The size of the ground state of a charge with two screening lengths, from energies alone

In the continuum in three dimensions, H = −½∇² + V(r) in atomic units, with V(r) = −(30e^(−r) + 10e^(−4r))/r. Without its wavefunction, bound the ground state's kinetic energy ⟨T⟩, ⟨r²⟩, ⟨1/r⟩, the density at the origin, and the polarizability α, defined by the second-order shift −½αF² under a potential Fz. Each gap is relative to the middle of its interval.

Bounds are rounded outwards (lower ones down, upper ones up), and the least transition energy Δ is rounded down. Gaps and other percentages come from the printed numbers.

Validated node counts give −733.3692 < E < −733.3691 for the ground state, and put the lowest p level above −140.1963. So every dipole transition costs at least Δ = 593.172. The Thomas–Reiche–Kuhn sum Σ(Eₙ − E)|⟨n|z|0⟩|² = 0.5 then gives ⟨r²⟩ ≤ 1.5/Δ ≤ 0.0025288 and ⟨T⟩ ≥ 3Δ/4 ≥ 444.87 (Bertlmann–Martin).

For any f, the ground-state energy E(δ) of H + δf is concave in δ, with slope ⟨f⟩ at 0. So ⟨f⟩ lies between (E(δ) − E)/δ and (E − E(−δ))/δ, which need only lower bounds on E(±δ) and the upper bound on E. A numerical wavefunction was used to choose the size of δ, but any δ gives valid bounds.

For f = T, which changes the mass:
δ | E(δ) above | lower | E(−δ) above | upper | gap
0.1 | −660.96 | 724 | −821.94 | 886 | 20%
0.02 | −717.747 | 781 | −749.632 | 814 | 4.1%
0.004 | −730.1947 | 793.6 | −736.5693 | 800.1 | 0.82%

For f = r², H − δf is unbounded below, which gives no upper bound:
δ | E(δ) above | lower
50000 | −651.4628 | 0.00163
10000 | −715.2099 | 0.001815
2000 | −729.6284 | 0.001870

For f = 1/r:
δ | E(δ) above | lower | E(−δ) above | upper | gap
2 | −655.54 | 38.9 | −815.22 | 41.0 | 5.3%
0.4 | −717.4815 | 39.71 | −749.4176 | 40.13 | 1.1%
0.08 | −730.1788 | 39.878 | −736.5661 | 39.963 | 0.21%

For f = V′ = 30(1 + r)e^(−r)/r² + 10(1 + 4r)e^(−4r)/r²:
δ | E(δ) above | lower | E(−δ) above | upper | gap
0.0005 | −675.3808 | 115976 | −804.3205 | 141903 | 20%
0.0001 | −720.8709 | 124982 | −746.3794 | 130103 | 4.0%
0.00002 | −730.8297 | 126970 | −735.9292 | 128005 | 0.81%

From ⟨T⟩ ≤ 800.1, Heisenberg's inequality gives ⟨r²⟩ ≥ 1.125/⟨T⟩ ≥ 0.0014060, and its Coulomb version gives ⟨1/r⟩ ≤ √(⟨T⟩/0.5) ≤ 40.003. The first is exact for a Gaussian and the second for an exponential. At the uncertified true values, ⟨T⟩ ≈ 796.81, ⟨r²⟩ ≈ 0.0018861 and ⟨1/r⟩ ≈ 39.920, these two inequalities miss by 25% and at most 0.02%, while the sum rule misses ⟨r²⟩ by 34% and ⟨T⟩ by 44%.

Altogether 0.00187 ≤ ⟨r²⟩ ≤ 0.0025288. Since α = 2Σ|⟨n|z|0⟩|²/(Eₙ − E), Cauchy–Schwarz with the sum rule gives α ≥ ⟨r²⟩²/2.25 ≥ 0.0000015 (Kirkwood), and replacing each denominator by Δ gives α ≤ 2⟨r²⟩/(3Δ) ≤ 0.0000029. By Schwinger's identity, |ψ(0)|² = ⟨V′⟩/(2π) is between 20207 and 20373.

The same steps for other parameters, each with its own small δ:
- V = −(12e^(−r) + 10e^(−4r))/r has Δ = 171.73 and 128.7 ≤ ⟨T⟩ ≤ 238.2, so 0.004722 ≤ ⟨r²⟩ ≤ 0.008735, which miss the uncertified 0.0063811 by 26% and 37%. Concavity gives ⟨r²⟩ ≥ 0.006318, so 0.0000177 ≤ α ≤ 0.0000340.
- V = −(12e^(−r) + 10e^(−10r))/r has Δ = 145.3 and 108.9 ≤ ⟨T⟩ ≤ 221.6, so 0.005076 ≤ ⟨r²⟩ ≤ 0.01033, which miss the uncertified 0.0070564 by 28% and 46%. Concavity gives ⟨r²⟩ ≥ 0.007017, so 0.0000218 ≤ α ≤ 0.0000474.
- V = −(30e^(−r) + 2e^(−4r))/r has Δ = 381.15 and 285.8 ≤ ⟨T⟩ ≤ 512.8, so 0.002193 ≤ ⟨r²⟩ ≤ 0.003936, which miss the uncertified 0.0029408 by 25% and 34%. Concavity gives ⟨r²⟩ ≥ 0.002917, so 0.00000378 ≤ α ≤ 0.00000689.
- V = −(30e^(−r) + 2e^(−10r))/r has Δ = 376.84 and 282.6 ≤ ⟨T⟩ ≤ 510.2, so 0.002205 ≤ ⟨r²⟩ ≤ 0.003981, which miss the uncertified 0.0029615 by 26% and 34%. Concavity gives ⟨r²⟩ ≥ 0.002937, so 0.00000383 ≤ α ≤ 0.00000705.
- V = −(30e^(−r) + 10e^(−10r))/r has Δ = 572.75 and 429.5 ≤ ⟨T⟩ ≤ 788.8, so 0.001426 ≤ ⟨r²⟩ ≤ 0.002619, which miss the uncertified 0.0019245 by 26% and 36%. Concavity gives ⟨r²⟩ ≥ 0.001907, so 0.00000161 ≤ α ≤ 0.00000305.